Local energies of the spin-(3/2, ½) Ising bond-alternating chain with single-ion anisotropy and a staggered field along x

Each cell n ∈ ℤ has spins aₙ and bₙ of lengths 3/2 and ½ (ħ = 1), and

H = Σₙ [aᶻₙbᶻₙ + 0.25 (bᶻₙaᶻₙ₊₁ + aˣₙ) + (aᶻₙ)² − 0.25 bˣₙ].

Bound the ground-state energy per cell, e, by Barta's inequality with Jastrow functions.

Bounds are rounded outwards (lower ones down, upper ones and ⟨H⟩ up), but values after ≈ are rounded to the nearest. Gaps come from the printed bounds.

Turning every aₙ by π about z leaves no positive off-diagonal element. The ground state is then nonnegative, so for any ψ > 0, e is an average of the local energy Hψ/ψ per cell over configurations, and at least its minimum. For spins of length s and z component m, put ψ = φ Π √binomial(2s, s + m). A step from m to m ± 1 then contributes s ∓ m in place of a square root. A pattern lists the sites in the order a₁, b₁, a₂, … and repeats. Single and double arrows are m = ±½ and ±3/2.

For φ = 1 the local energy is 2.6875 on ⇑↑, 0.8125 on ⇑↓, 0.0625 on ↑↑, −0.5625 on ↑↓, −0.25 on ↑↑↑↓ and −0.4375 on ↑↓↓↑, and a search of all patterns finds nothing lower than −0.5625.

For φ = Πₙ u^((aᶻₙ)²), lowering aᶻₙ multiplies φ by u^(−2aᶻₙ + 1); lowering bᶻₙ, by 1 (with the values before the move).

pattern | local energy | at u = 1/2
⇑↑ | 3.0625 − 0.375u⁻² | 1.5625
⇑↓ | 1.1875 − 0.375u⁻² | −0.3125
↑↑ | 0.1875 − 0.125u² | 0.1563
↑↓ | −0.4375 − 0.125u² | −0.46875
⇑↓↑↓ | 0.375 − 0.1875u⁻² − 0.0625u² | −0.3906
↑↓↓↑ | −0.3125 − 0.125u² | −0.3438

Each piece of the local energy depends on at most two consecutive spins, so a configuration is a path through overlapping words, and the lowest is a cycle. The table shows a few, including the lowest from a search of them all, the pattern ↑↓, so e ≥ −0.46875.

For φ = Πₙ u^((aᶻₙ)²) v^(2 aᶻₙbᶻₙ) w^(2 bᶻₙaᶻₙ₊₁), lowering aᶻₙ multiplies φ by u^(−2aᶻₙ + 1) v^(−2bᶻₙ) w^(−2bᶻₙ₋₁); lowering bᶻₙ, by v^(−2aᶻₙ) w^(−2aᶻₙ₊₁).

pattern | local energy | at u = 4/7, v = 2/3, w = 3/4
⇑↑ | 3.1875 − 0.375u⁻²v⁻¹w⁻¹ − 0.125v⁻³w⁻³ | −0.1094
⇑↓ | 1.3125 − 0.375u⁻²vw − 0.125v³w³ | 0.7227
↑↑ | 0.5625 − 0.375v⁻¹w⁻¹ − 0.125u²vw | −0.2079
↑↓ | −0.0625 − 0.375vw − 0.125u²v⁻¹w⁻¹ | −0.3316
↑↑↓↑ | 0.25 − 0.125(v⁻¹w⁻¹ + vw) − 0.0625(v⁻¹w + vw⁻¹ + u²v⁻¹w⁻¹ + u²vw) | −0.2394
↑↓↓↑ | 0.0625 − 0.375vw⁻¹ − 0.125u²v⁻¹w | −0.3168

With words of three spins, the search finds no cycle below the pattern ↑↓, so e ≥ −65/196 ≈ −0.3316.

A matrix-product state of bond dimension 16 gives e ≤ −0.2350. Each row below optimizes one factor for every product of z components of its type and of even degree. Distances count places in the order above. The factors printed above were simplified, so a row of the same type can do better. A gap is the distance to −0.2350 as a fraction of that bound's depth below the infinite-temperature energy of 1.25.

products | factors | e ≥ | gap | some lowest patterns | ⟨H⟩ in ψ | time
one site | 1 | −0.466 | 16% | ↓↑, ⇓↑ | −0.142 | 0.01 s
pairs, distance ≤ 1 | 3 | −0.324 | 6.0% | ⇑↑, ↓↑, ↑↓↓↑ | −0.196 | 0.01 s
pairs, distance ≤ 2 | 5 | −0.294 | 4.0% | ↑↓, ↓↑, ⇑↑↑↓ | −0.207 | 0.02 s
pairs, distance ≤ 3 | 7 | −0.290 | 3.7% | ↑↓, ↓↑, ⇑↑↑↓ | −0.207 | 0.06 s
pairs, distance ≤ 4 | 9 | −0.287 | 3.5% | ↑↓, ↓↑, ↑↓↓↑ | not computed | 0.3 s
degree ≤ 4, distance ≤ 2 | 13 | −0.246 | 0.74% | ↑↓, ↓↑, ⇓↑ | −0.23428 | 0.1 s
degree ≤ 4, distance ≤ 3 | 25 | −0.2401 | 0.34% | ⇑↑, ↑↑, ↑↓ | −0.23484 | 2 s

So local energies and that state give −0.2401 ≤ e ≤ −0.2350. The lower bound comes from the optimized factors of the row “degree ≤ 4, distance ≤ 3”, by a separate certificate that is not printed. For comparison, locally translation-invariant density matrices on five spins give e ≥ −0.2367 (0.3 s), a gap of 0.0017, which is 3.0 times narrower than the 0.0051 of local energies. Altogether, with those density matrices, −0.2367 ≤ e ≤ −0.2350.